Lower bounds from smaller clusters, for d μ⁺ K⁻ μ⁻

Four point charges move in continuous three-dimensional space, with H = Σ pᵢ²/2mᵢ + Σᵢ<ⱼ qᵢqⱼ/rᵢⱼ and ħ = 1. Particles 1 to 4 are d, K⁻, μ⁺, μ⁻, with charges +1, −1, +1, −1 and masses 17.75, 4.672, 1, 1 in muon masses, so that energies are in muonic hartree. Only Coulomb forces act, and nothing decays. E is the bottom of the spectrum, at zero total momentum. Labels such as 12 name groups of particles. Bound E by splitting H.

Bounds are rounded outwards (lower ones down, upper ones up), with the hydrogen molecules' inverse masses and each ν in the sums over pairs rounded down. Gaps, and percentages of them, come from the printed numbers.

If H is split into pieces, E is at least the sum of their ground energies. An attraction −g/r with kinetic energy νk²/2, where the momentum k is conjugate to the separation, has the ground energy −g²/(2ν). An isolated pair has ν = 1/mᵢ + 1/mⱼ:
attracting pairs | g | ν | energy alone
12 | 1 | 1/17.75 + 1/4.672 | −1.849
14 | 1 | 1/17.75 + 1 | −0.4733
23 | 1 | 1/4.672 + 1 | −0.4118
34 | 1 | 2 | −0.25

Drop the repulsions (13, 24) and divide each particle's kinetic energy equally among its attractions. Rounded down, the pairs get ν₁₂ = 0.1351; ν₁₄ = 0.5281; ν₂₃ = 0.6070; ν₃₄ = 1, so E ≥ −½[1/0.1351 + 1/0.5281 + 1/0.6070 + 1/1] ≥ −5.9715. Better, particle 1 gives all to 12; 2 gives all to 12; 3 gives 0.67 to 23 and 0.33 to 34; 4 gives 0.67 to 14 and 0.33 to 34. Then ν₁₂ = 0.2703; ν₁₄ = ν₂₃ = 0.67; ν₃₄ = 0.66, and E ≥ −½[1/0.2703 + 2 × 1/0.67 + 1/0.66] ≥ −4.1000.

At zero total momentum p₁ can be eliminated, and any combination Σcₙpₙ with cⱼ − cᵢ = 1 (and c₁ = 0) is conjugate to the separation of i and j. A semidefinite program picks
k₁₂ = p₂ + 0.367p₃ + 0.2p₄, ν₁₂ = 0.265
k₁₄ = 0.023p₂ + 0.205p₃ + p₄, ν₁₄ = 0.786
k₂₃ = −0.066p₂ + 0.934p₃ + 0.167p₄, ν₂₃ = 0.82
k₃₄ = −0.012p₂ − 0.518p₃ + 0.482p₄, ν₃₄ = 1.009
To three decimals, Σνk² is 0.269p₂² + 1.055p₃² + 1.054p₄² + 0.113p₂·p₃ + 0.112p₂·p₄ + 0.113p₃·p₄, and twice the kinetic energy is 0.27p₂² + 1.056p₃² + 1.056p₄² + 0.113p₂·p₃ + 0.113p₂·p₄ + 0.113p₃·p₄. Unrounded, the latter minus the former is positive semidefinite. So E ≥ −½[1/0.265 + 1/0.786 + 1/0.82 + 1/1.009] ≥ −3.6283.

A triple can also keep part of a repulsion. Each takes a positive part of the kinetic form, which fixes its three ν (rounded here, with their shares of the isolated values; the rest of each is spent in triples that lack that pair). Its energy is at least inf (hφ)/φ for its Hamiltonian h and any φ > 0 (Barta). Here log φ is a polynomial of 255 terms in compactified distances, and Bernstein expansions verify the infimum. With optimized shares:
124: potential −0.53/r₁₂ − 0.88/r₁₄ + 0.86/r₂₄, with ν₁₂ = 0.1433 (53%), ν₁₄ = 0.3971 (38%), ν₂₄ = 0.2401 (20%). Its pair 12 alone would have −0.9801, and the triple is above −0.98806.
123: potential −0.47/r₁₂ − 0.87/r₂₃ + 0.87/r₁₃, with ν₁₂ = 0.1271 (47%), ν₂₃ = 0.4368 (36%), ν₁₃ = 0.1221 (12%). Its pair 12 alone would have −0.8690, and the triple is above −0.87418.
234: potential −0.13/r₂₃ − 0.51/r₃₄ + 0.14/r₂₄, with ν₂₃ = 0.3826 (32%), ν₃₄ = 1.0200 (51%), ν₂₄ = 0.1689 (14%). Its pair 34 alone would have −0.1275, and the triple is above −0.12828.
134: potential −0.12/r₁₄ − 0.49/r₃₄ + 0.13/r₁₃, with ν₁₄ = 0.3682 (35%), ν₃₄ = 0.9800 (49%), ν₁₃ = 0.1545 (15%). Its pair 34 alone would have −0.1225, and the triple is above −0.12321.
So E ≥ −0.98806 − 0.87418 − 0.12828 − 0.12321 ≥ −2.1138.

Alternatively, keep all six forces. At each distance R of its nuclei, a hydrogen molecule's electrons lie above the clamped curve W(R), which includes 1/R and is bounded below separately. Let −ε(s) be the resulting lower bound on the nuclear motion sk²/2 + W, so that ε(0) = 1.1746. Let 2 and 4 play the molecule's electrons, with an inverse mass of at least a = 0.214, and keep only the relative motion of 1 and 3, whose inverse masses, rounded down, add up to ν = 1.05633. Scaling gives s = ν/a ≥ 4.9, and E ≥ −ε/a = −1.0118/0.214 ≥ −4.7281. Better, give a share θ of the whole potential to this molecule, with a = 0.214, and the rest to a second, of opposite charges, in which 1 and 3 play the electrons, with inverse mass b = 0.05633. What is left lets the nuclei vibrate with s = (1.05633 − 2b)/a ≥ 4.4 and (1.214 − 2a)/b ≥ 13. So E ≥ −1.0118θ²/a − 1.0118(1 − θ)²/b, whose maximum, near θ = 0.792, is at least −3.7429. The value ε = 1.0118 isn't set by the well, but is all that is proved about W beyond R = 170.

From above, the separately calculated fragments 12 + 34 give E ≤ −2.0992, which 200 correlated Gaussians don't improve. Relative to that energy:
pieces | E ≥ | gap | seconds
pairs, equal shares | −5.9715 | 184% | –
pairs, tuned shares | −4.1000 | 95% | –
pairs, mixed momenta | −3.6283 | 73% | 0.05
triples | −2.1138 | 0.70% | 110
one hydrogen molecule | −4.7281 | 125% | –
two hydrogen molecules | −3.7429 | 78% | –
Thus −2.1138 ≤ E ≤ −2.0992, from the row for triples. Triples close 99% of the gap that pairs leave.

The rest is uncertified. The triples' own trial energies add up to −2.0993, so up to about 99% of their gap comes from bounding them, and the rest from the splitting. With the repulsions dropped, the best triples would give about −3.55. The last column is the loss, relative to |E|, of the best splitting without that triple and its copies.
triple | loss without it
124 | 17%
123 | 17%
234 | under 0.5%
134 | under 0.5%